Weighted clusters for the transverse-field Ising ferromagnet on the body-centred cubic lattice, h = 5

Spins 1/2 with Pauli matrices X, Y, Z sit on the infinite body-centred cubic lattice. Its 3D cell has one site (A), and A(1,0,0) is A shifted by (1,0,0) cells. Each cell's four bonds are equivalent, with J = −1: A–A(1,0,0), A–A(0,1,0), A–A(0,0,1), A–A(1,1,1).
H = Σ J ZᵢZⱼ − h Σ Xᵢ counts each bond once, with h = 5. Bound the ground-state energy per site, e.

Bounds are rounded outwards (lower ones down, upper ones up). Gaps and percentages come from the printed numbers.

Let z be the mean of ⟨ZZ⟩ over the bonds and x that of ⟨X⟩ over the sites. Then e = −4z − 5x. A site's X term anticommutes with its half of its bonds, of norm 4. Their squares add, so e ≥ −√(5² + 4²) ≥ −6.4032.

Any state bounds e from above. These repeat a unit along the given cell vectors, perhaps with commuting or disjoint gates on top, so that interval arithmetic can evaluate them on the infinite lattice.
optimized unit | repeated by | e ≤
one unentangled spin | (1,0,0) (0,1,0) (0,0,1) | −5.5625 + 10⁻⁶
one spin with 4 commuting gates exp(−iθSᶻSᶻ), one a bond, in local axes | (1,0,0) (0,1,0) (0,0,1) | −5.5844
one 16-site cluster | (3,2,2) (1,0,−2) (0,2,0) | −5.5733
one 15-site cluster joined by three 4-site and one 3-site gate | (3,2,2) (1,2,−1) (1,−1,−1) | −5.5787

For Anderson's cluster bound, spread one cell's total couplings, −4 for z and −5 for x, over the matching terms in a cluster, to make an operator W. Averaged over its symmetry copies, ⟨W⟩ = e in the ground state, so e ≥ λ for its lowest eigenvalue λ. The weights can be tuned, and other terms added with weights that cancel over equivalent places, since neither changes that average. These are six of 43 clusters tried with tuned weights, each the best trade-off of bound and simplicity in its size range, except IV, picked as a weaker contrast:
I, A with four of its eight neighbours: A, A(−1,0,0), A(0,−1,0), A(0,0,−1), A(1,1,1)
II, A with six of its eight neighbours: A, A(0,−1,0), A(0,0,−1), A(1,1,1), A(0,1,0), A(0,0,1), A(−1,−1,−1)
III, A with its eight neighbours: A, A(1,0,0), A(−1,0,0), A(0,1,0), A(0,−1,0), A(0,0,1), A(0,0,−1), A(1,1,1), A(−1,−1,−1)
IV, a bond with eight of its 14 neighbours: A, A(1,0,0), A(−1,0,0), A(2,0,0), A(0,1,0), A(0,0,1), A(1,−1,0), A(1,0,−1), A(−1,−1,−1), A(2,1,1)
V, A with seven of its eight neighbours and three further sites: A, A(−1,0,0), A(0,−1,0), A(0,0,−1), A(1,1,1), A(0,1,0), A(0,0,1), A(−1,−1,−1), A(−1,−1,0), A(−1,0,−1), A(0,1,1)
VI, a square with ten of its 22 neighbours: A, A(1,0,0), A(1,1,0), A(0,1,0), A(0,0,−1), A(1,1,1), A(1,0,1), A(1,0,−1), A(−1,0,−1), A(0,1,1), A(0,1,−1), A(0,−1,−1), A(2,1,1), A(1,2,1)

The table has certified lower bounds on e, with the number of free weights in brackets. The gap is from a row's best bound to the best trial state's energy, relative to that energy's magnitude, 5.5844.
cluster | sites | bonds | equal weights | tuned weights | added pair terms | added three-site terms | gap | seconds
I | 5 | 4 | −6.0783 | −5.8002 (1) | none free | none free | 3.9% | <0.1
II | 7 | 6 | −6.0784 | −5.6975 (1) | none free | none free | 2.0% | 0.2
III | 9 | 8 | −6.1004 | −5.6460 (1) | none free | none free | 1.1% | 0.4
IV | 10 | 9 | −6.0404 | −5.6695 (4) | −5.6506 (14) | −5.6495 (39) | 1.2% | 14
V | 11 | 19 | −5.7569 | −5.6382 (9) | −5.6251 (37) | −5.6239 (222) | 0.71% | 53
VI | 14 | 24 | −5.8041 | −5.6279 (3) | −5.6141 (20) | not run | 0.53% | 26
On VI, tuned weights close 80% of the gap from −5.8041 and added pair terms 6.3%.

Number the sites of III from 1 to 9. Each row's terms share its weight evenly.
for | terms | equal weight | mean in a ground state of that W | tuned weight
z | 1–2, 1–3, 1–4, 1–5, 1–6, 1–7, 1–8, 1–9 | −4 | 0.595 | −4
x | 1 | −5/9 | 0.341 | −2.8
x | 2, 3, 4, 5, 6, 7, 8, 9 | −40/9 | 0.794 | −2.2
Equal weights let x be 0.341 on site 1 but 0.794 on the equivalent site 2. Tuning gives these two terms the weights −2.8 and −0.28, and both means become 0.704 in a mixture of the tuned W's lowest states. With these rounded weights, interval Cholesky factorization proves W ≥ −5.6461, so e ≥ −5.6461. The table's −5.6460 comes from a separate certificate, with the weights tuned to seven decimals.

The best lower bound is the table's entry for VI with added pair terms, whose certificate isn't printed. So −5.6141 ≤ e ≤ −5.5844, which is 0.0219 to 0.0516 below the unentangled state's −5.5625. Quantum Monte Carlo on 1000 sites at temperature 1/10 gives an uncertified −5.5846 ± 0.0014.
uncertified mean | optimum of cluster VI | best trial state | difference × coefficient in e
z | 0.5484 | 0.5927 | −0.1772
x | 0.6841 | 0.6427 | 0.2070
The last column adds up to 0.0298, which differs from cluster VI's gap of 0.0297 owing to rounding.

Retuning cluster V, without added terms, at other values of h gives these bounds, beside its uncertified means:
h | e ≥ | z | x
2 | −4.2512 | 0.94 | 0.25
3 | −4.5688 | 0.85 | 0.38
4 | −5.0238 | 0.73 | 0.53
6 | −6.4170 | 0.34 | 0.84
7 | −7.3015 | 0.22 | 0.92
9 | −9.1940 | 0.13 | 0.97
Used as a trial state at another h, the original ground state has energy e + (−x)(h − 5), which can't be below that row's bound. Since e ≤ −5.5844, h = 6 gives x ≤ (−6.4170 + 5.5844)/(−1) ≤ 0.833 and h = 4 gives x ≥ (−5.0238 + 5.5844)/1 ≥ 0.560.